Stability against breakup of a negative biexciton with hole mass 1 and electron mass 8 in a plane

Five point charges move in a continuous plane, with H = Σ pᵢ²/2mᵢ + Σᵢ<ⱼ qᵢqⱼ/rᵢⱼ and ħ = 1. Particles 1 to 5 have charges −1, −1, −1, +1, +1 and masses 8, 8, 8, 1, 1. E is the bottom of the spectrum, at zero total momentum. No exclusion principle is imposed, as if identical particles were bosons or all had different internal states. Labels such as 14 name groups of particles. Is there a bound state, and by how much?

All bounds are rounded outwards (lower ones down, upper ones up). Percentages come from the printed numbers and, except the first trial function's, are rounded down.

By the HVZ theorem the continuum starts at the lowest breakup into two fragments. A trial energy proves binding only against lower bounds on those. A fragment with no attraction counts as 0, and a pair with attraction −g/r and ν = 1/mᵢ + 1/mⱼ has −2g²/ν. Triples are bounded below by a verified local energy (Barta) or by their pairs, and quadruples by a splitting into triples. Upper bounds come from Gaussians or from their own breakups. Rounded outwards:
14, 15, 24, 25, 34, 35: g = 1, ν = 1.125, energy [−1.7778, −1.7777]
124, 125, 134, 135, 234, 235: [−2.1492, −2.1384], at least 20% below its pair 14
145, 245, 345: [−1.9989, −1.9833], at least 11% below its pair 14
1234, 1235: [−3.0067, −2.1384]
1245, 1345, 2345: [−5.0378, −4.0986]

The breakups, up to symmetry, are:
fragments | their charges | energy
1245 + 3 | 0, −1 | [−5.0378, −4.0986]
124 + 35 | −1, 0 | [−3.9270, −3.9161]
1234 + 5 | −2, +1 | [−3.0067, −2.1384]
145 + 23 | +1, −2 | [−1.9989, −1.9833]
123 + 45 | −3, +2 | 0
The lowest is 1245 + 3.

A first trial function is exp(−Σ aᵢⱼrᵢⱼ²), with a₁₄ = a₁₅ = a₂₄ = a₂₅ = a₃₄ = a₃₅ = 0.34 and the rest zero. Its kinetic energy is Σaν ≈ (6 × 0.34 × 1.125) ≈ 2.30. Each ⟨1/r⟩ is √(2π/Ω), where Ω is the pair's resistance in a network of conductances aᵢⱼ: Ω₁₂ = Ω₁₃ = Ω₂₃ = 2.941, Ω₁₄ = Ω₁₅ = Ω₂₄ = Ω₂₅ = Ω₃₄ = Ω₃₅ = 1.961, Ω₄₅ = 1.961. The potential energy is 3 × 1.462 − 6 × 1.790 + 1.790 ≈ −4.56. The total, about −2.26, is 55% short of −5.0378.

Sums of such Gaussians, symmetrized and with every aᵢⱼ locally optimized as a random search adds terms, under a growing cap on their widths, give in ball arithmetic the upper bounds U. Margins are relative, and rounded down.
Gaussians | U | margin below −5.0378 | below −4.0986 (no proof) | seconds
1 | −3.64 | −27.8% | −11.2% | 0.05
4 | −4.50 | −10.7% | 9.79% | 0.2
12 | −4.70 | −6.71% | 14.6% | 1.3
35 | −4.7573 | −5.57% | 16.0% | 3.4
100 | −4.7646 | −5.43% | 16.2% | 12
300 | −4.7654 | −5.41% | 16.2% | 81

The best U is 0.67 below the fragments' own upper bound, but two upper bounds prove nothing. Binding stays unproved until 1245 + 3 can be shown to lie above −4.7654. A separate splitting of H into triples gives E ≥ −7.547, so the binding energy is at most 3.45.

In the last trial state (⟨1/r⟩ is rounded so as to raise the energy, and ⟨r⟩ is uncertified):
pairs | qᵢqⱼ | ⟨1/r⟩ | ⟨r⟩ | ⟨r⟩ of the pair alone
12, 13, 23 | +1 | 1.4885 | 0.881 | –
14, 15, 24, 25, 34, 35 | −1 | 2.6252 | 0.737 | 0.563
45 | +1 | 1.7555 | 0.885 | –